Relaxation rate of a kinetically constrained spin chain

In equilibrium the sites of an infinite chain independently hold 0 or 1, with probabilities 1/2 and 1/2. Site i is redrawn at rate 1 in the surroundings 1·1, at rate 2 in the surroundings 0·0 and at rate 3 in the surroundings 0·1 (the dot is site i), and is frozen otherwise. Bound the generator's gap Δ.

All bounds are rounded outwards (lower ones down, upper ones up). The percentage width comes from the printed bounds, as does the percentage after “at least”, which is rounded down.

Minus the generator is H = Σhᵢ, where hᵢ = g(1 − average over site i), and the rate g depends on the context, which is written with a dot for that site. A site with 1 on its right is always mobile, so that string can spread to free any site, and only constants are invariant.

On 2 free sites (in parentheses) between fixed ones, the nonzero blocks of H are
0(00,01,10,11)0: [[4,−2,−2,0], [−2,5,0,−3], [−2,0,2,0], [0,−3,0,3]]/2, characteristic polynomial x(x − 4)(2x² − 6x + 3), eigenvalues 0, (3 − √3)/2, (3 + √3)/2, 4
0(00,01,10,11)1: [[5,−3,−2,0], [−3,6,0,−3], [−2,0,3,−1], [0,−3,−1,4]]/2, characteristic polynomial x(2x³ − 18x² + 48x − 39), eigenvalues 0, 1.62, 2.44, 4.94
1(00,01,11)0: [[2,−2,0], [−2,3,−1], [0,−1,1]]/2, characteristic polynomial x(2x² − 6x + 3), eigenvalues 0, (3 − √3)/2, (3 + √3)/2
1(00,01,10,11)1: [[3,−3,0,0], [−3,4,0,−1], [0,0,1,−1], [0,−1,−1,2]]/2, characteristic polynomial x(2x³ − 10x² + 12x − 3), eigenvalues 0, 0.340, 1.32, 3.34

On 3 free sites, the slowest blocks of H are
1(000,001,010,011,100,101,110,111)0: [[4,−2,−2,0,0,0,0,0], [−2,5,0,−3,0,0,0,0], [−2,0,3,0,0,0,−1,0], [0,−3,0,4,0,0,0,−1], [0,0,0,0,2,−2,0,0], [0,0,0,0,−2,3,0,−1], [0,0,−1,0,0,0,1,0], [0,0,0,−1,0,−1,0,2]]/2, characteristic polynomial x(8x⁷ − 96x⁶ + 444x⁵ − 1008x⁴ + 1180x³ − 684x² + 169x − 12), eigenvalues 0, 0.115, 0.402, 0.907, 1.34, …
1(000,001,010,011,100,101,110,111)1: [[5,−3,−2,0,0,0,0,0], [−3,6,0,−3,0,0,0,0], [−2,0,4,−1,0,0,−1,0], [0,−3,−1,5,0,0,0,−1], [0,0,0,0,3,−3,0,0], [0,0,0,0,−3,4,0,−1], [0,0,−1,0,0,0,2,−1], [0,0,0,−1,0,−1,−1,3]]/2, characteristic polynomial x(8x⁷ − 128x⁶ + 812x⁵ − 2620x⁴ + 4556x³ − 4128x² + 1692x − 207), eigenvalues 0, 0.202, 0.785, 1.49, 2.31, …

A short certificate, checked exactly, is M = 0.31{h₁,h₂} + 0.39{h₂,h₃} + 0.3{h₃,h₄} + 0.56{h₁,h₃} + 0.44{h₂,h₄} + {h₁,h₄} + ΣᵢΣ_P aᵢ(P) g(P) Pᵢ ≥ 0, where h = Σg(P) P, with one projector P for each context:
context | g | a₁, a₂, a₃, a₄ | g − Σa
0·0 | 2 | 0.06, 0.6, 0.78, 0.31 | 0.25
0·1 | 3 | 0.48, 1.13, 0.93, 0.21 | 0.25
1·1 | 1 | 0.17, 0.47, 0.17, −0.06 | 0.25
The anticommutators have total weight 1 at each distance up to 3, as in H², and farther terms commute and have products ≥ 0. So the translates of M add up to at most H² − 0.25H, and Δ ≥ 0.25.

Upper bounds. A test function Σₓe^(ikx)uₓ gives Δ ≤ f/S, its Dirichlet form over its variance, per site. Below, [w] is 1 where the string w occurs and 0 elsewhere. For u = [10] at k = π, f sums probability × rate × |change|² over one direction of each move that contributes: 0(1→0)0 1/8 × 1 × 1; 1(1→0)1 1/8 × 1/2 × 1. S is the Fourier sum of the covariances at all distances. The best few distinct bounds from each length of string, with k the best multiple of π/2 or π/3 for each u:
u | mean | covariance at distance 0, 1, … | k | S | f | Δ ≤
[0] | 1/2 | 1/4 | 0 | 1/4 | 3/8 | 3/2
[10] | 1/4 | 3/16, −1/16 | π | 5/16 | 3/16 | 3/5
[11] | 1/4 | 3/16, 1/16 | 0 | 5/16 | 7/16 | 7/5
[100] | 1/8 | 7/64, −1/64, −1/64 | π | 7/64 | 5/32 | 10/7
[110] | 1/8 | 7/64, −1/64, −1/64 | π | 7/64 | 1/8 | 8/7
[1110] | 1/16 | 15/256, −1/256, −1/256, −1/256 | π | 17/256 | 13/128 | 26/17
[11110] | 1/32 | 31/1024, −1/1024, −1/1024, −1/1024, … | π | 31/1024 | 33/512 | 66/31
[111110] | 1/64 | 63/4096, −1/4096, −1/4096, −1/4096, … | π | 65/4096 | 83/2048 | 166/65
Optimizing u on 2, 3, 7, 9 sites (2, 4, 64, 256 parameters, 0.7 s) gives Δ ≤ 0.573, 0.398, 0.371976, 0.371976 at k = π.

Lower bounds. Let εₘ be the least nonzero level of m consecutive terms with the worst fixed boundary. Terms more than 1 apart commute, so their products are ≥ 0, and ‖h‖ ≤ 3. Squaring the block and adding its translates, as Knabe did, then gives Δ ≥ (mεₘ − 3)/(m − 1), which no length below makes positive. More flexibly, a semidefinite program makes Σᵢⱼhᵢhⱼ/(m − |i − j|) − γΣhᵢ/m + Y⊗1 − 1⊗Y ≥ 0 on the block, where Y acts on the excited states of m − 1 terms, within each class of strings that they connect. Over all translates Y cancels and only distant products are missing, so H² ≥ γH and Δ ≥ γ.
m | largest matrix | εₘ ≥ | that boundary | unknowns in Y | γ | seconds
2 | 4 | 0.3395 | 1…1 | 3 | fails (≈ −0.62) | 0.02
3 | 8 | 0.1146 | 1…0 | 21 | 0.103 | 0.03
4 | 16 | 0.1615 | 1…0 | 112 | 0.3657 | 0.05
5 | 32 | 0.1716 | 1…0 | 480 | 0.37181 | 0.2
6 | 64 | 0.1733 | 1…0 | 1984 | 0.371969 | 3
7 | 128 | 0.1735 | 1…0 | – | not run | 0.04
8 | 256 | 0.1735 | 1…0 | – | not run | 0.2

What mattered at m = 6. Each version of that inequality is limited by a worst block state (uncertified), whose products at distance 0, 1, … add up to about the best γ, in units of its energy. With Y = 0 it has 7, 14, 12, 22, 31, 14% of its energy on successive terms, whereas Y forces equal shares.
version | % of its energy in the leading contexts | products by distance | γ
Y = 0 | 0·0: 52, 1·1: 29, 0·1: 19 | 1.904, −2.108, 0.145, 0.020, 0.001, ≈0 | none
no products beyond distance 1 | 0·0: 49, 1·1: 34, 0·1: 17 | 1.8310, −1.8008 | 0.0302
full | 0·0: 48, 1·1: 34, 0·1: 18 | 1.834, −1.719, 0.219, 0.035, 0.002, 0.0001 | 0.371969

So 0.371969 ≤ Δ ≤ 0.371976, a width of 0.0019% of the upper bound. The level ε₈ ≤ 0.1736, with 27, 50, 19, 3, 1, <1, ≈0, ≈0% of its energy on successive terms, lies at least 53% below Δ: the ends put it inside the bulk gap.